Ising network of six spins with a uniform cavity mode

With Pauli matrices X, Y, Z, and no cut-off on the quanta, whose energy is the unit,
H = h + a†a + gV(a + a†), g = 0.2,
h = X₁ + X₂ + X₃ + X₄ + X₅ + X₆ − 0.25(Z₁Z₂ + Z₁Z₆ + Z₂Z₃ + Z₂Z₄ + Z₂Z₅ + Z₂Z₆ + Z₃Z₄ + Z₄Z₅),
V = Z₁ + Z₂ + Z₃ + Z₄ + Z₅ + Z₆.
Enclose the lowest energy E.

Bounds are rounded outwards (lower ones down, upper ones up). Gaps come from the printed numbers.

h has the lowest level −6.146. With |A|² = A†A, dropping |a + gV|² leaves h − 0.04V² ≥ −6.581, where
V² = 6 + 2(Z₁Z₂ + Z₁Z₃ + Z₁Z₄ + Z₁Z₅ + Z₁Z₆ + Z₂Z₃ + Z₂Z₄ + Z₂Z₅ + Z₂Z₆ + Z₃Z₄ + Z₃Z₅ + Z₃Z₆ + Z₄Z₅ + Z₄Z₆ + Z₅Z₆).
The bound ignores the commutators
C = [h, V] = −2i(Y₁ + Y₂ + Y₃ + Y₄ + Y₅ + Y₆),
D = [V, C] = −4(X₁ + X₂ + X₃ + X₄ + X₅ + X₆),
C†C = 24 + 8(Y₁Y₂ + Y₁Y₃ + Y₁Y₄ + Y₁Y₅ + Y₁Y₆ + Y₂Y₃ + Y₂Y₄ + Y₂Y₅ + Y₂Y₆ + Y₃Y₄ + Y₃Y₅ + Y₃Y₆ + Y₄Y₅ + Y₄Y₆ + Y₅Y₆).

Eigenstates have ⟨[H, Va]⟩ = ⟨(C − V)a − gV²⟩ = 0. Adding cg times this and its adjoint turns the square into |a + g(1 − c)V − gcC|², and leaves h − g²[(1 + c²)V² − c(1 − c)D + c²C†C]. Its lowest level, a lower bound on E for any c, is at least −6.490 at c = 0.15, −6.478 at 0.2, −6.475 at 0.25, −6.482 at 0.3 and −6.521 at 0.4 (near the best of eleven values tried, 20 ms in all). For c = 0.25 the operator is
h − 0.0425V² + 0.0075D − 0.0025C†C = −0.315 + 0.97(X₁ + X₂ + X₃ + X₄ + X₅ + X₆) − 0.02(Y₁Y₂ + Y₁Y₃ + Y₁Y₄ + Y₁Y₅ + Y₁Y₆ + Y₂Y₃ + Y₂Y₄ + Y₂Y₅ + Y₂Y₆ + Y₃Y₄ + Y₃Y₅ + Y₃Y₆ + Y₄Y₅ + Y₄Y₆ + Y₅Y₆) − 0.335(Z₁Z₂ + Z₁Z₆ + Z₂Z₃ + Z₂Z₄ + Z₂Z₅ + Z₂Z₆ + Z₃Z₄ + Z₄Z₅) − 0.085(Z₁Z₃ + Z₁Z₄ + Z₁Z₅ + Z₃Z₅ + Z₃Z₆ + Z₄Z₆ + Z₅Z₆).

The adiabatic bound works with the coordinate q = (a + a†)/2 instead. The zero-point energy of an oscillator of frequency κ gives a†a ≥ (1 − κ²)q² − (1 − κ)/2, and what is left can be minimized at each q. The lowest level of h + 0.4qV is concave in q, so it lies above its chords, and its slope is at most 2.4 in size. At q = 0, ±0.2, …, ±1.4 it is at least −6.146, −6.192, −6.32, −6.513, −6.756, −7.035, −7.343, −7.672. With κ = 0.4 the worst piece is −5.784 − 1.215q + 0.84q² − 0.3, at q ≈ 0.723, so E ≥ −6.524. A finer and wider grid gives −6.519 at κ = 0.4, and a coherent state at q = 0.45 gives E ≤ −6.159.

Ritz gives −6.305 with 1 quantum, −6.348 with 2, −6.36332 with 4 and −6.3640253 with 8. From below, E ≥ x if every 64×64 pivot Fₙ = h + n − x − (n + 1)g²VFₙ₊₁⁻¹V is positive, where a completed square shows Fₙ ≥ n/2 for large n. With that and Ritz at 18 quanta, E is in [−6.3640257, −6.3640256] (80 ms). Relative to the shift from h's level (≈ 0.218) the gaps are 100% (square), 51% (commutator) and 71% (adiabatic).

uncertified means | h | V² | D | C†C
lowest level at c = 0 | −6.06 | 13.00 | 22.00 | 10.19
at c = 0.25 | −6.04 | 13.49 | 21.78 | 9.88
Ritz state, with ⟨a†a⟩ ≈ 0.20 | −5.95 | 12.60 | 21.66 | 15.86

As g varies, with the lower bounds on the left:
g | square | commutator (c) | adiabatic (κ) | E | coherent state
0.05 | −6.169 | −6.162 (0.25) | −6.166 (0.96) | [−6.157, −6.156] | −6.145
0.1 | −6.241 | −6.213 (0.25) | −6.222 (0.85) | [−6.189, −6.188] | −6.145
0.15 | −6.372 | −6.309 (0.25) | −6.331 (0.65) | [−6.252, −6.251] | −6.145
0.2 | −6.581 | −6.475 (0.25) | −6.519 (0.4) | [−6.365, −6.364] | −6.159
0.3 | −7.411 | −7.270 (0.15) | −7.462 (0.1) | [−7.066, −7.065] | −6.987
0.4 | −9.171 | −9.078 (0.1) | −9.419 (0.05) | [−8.959, −8.958] | −8.930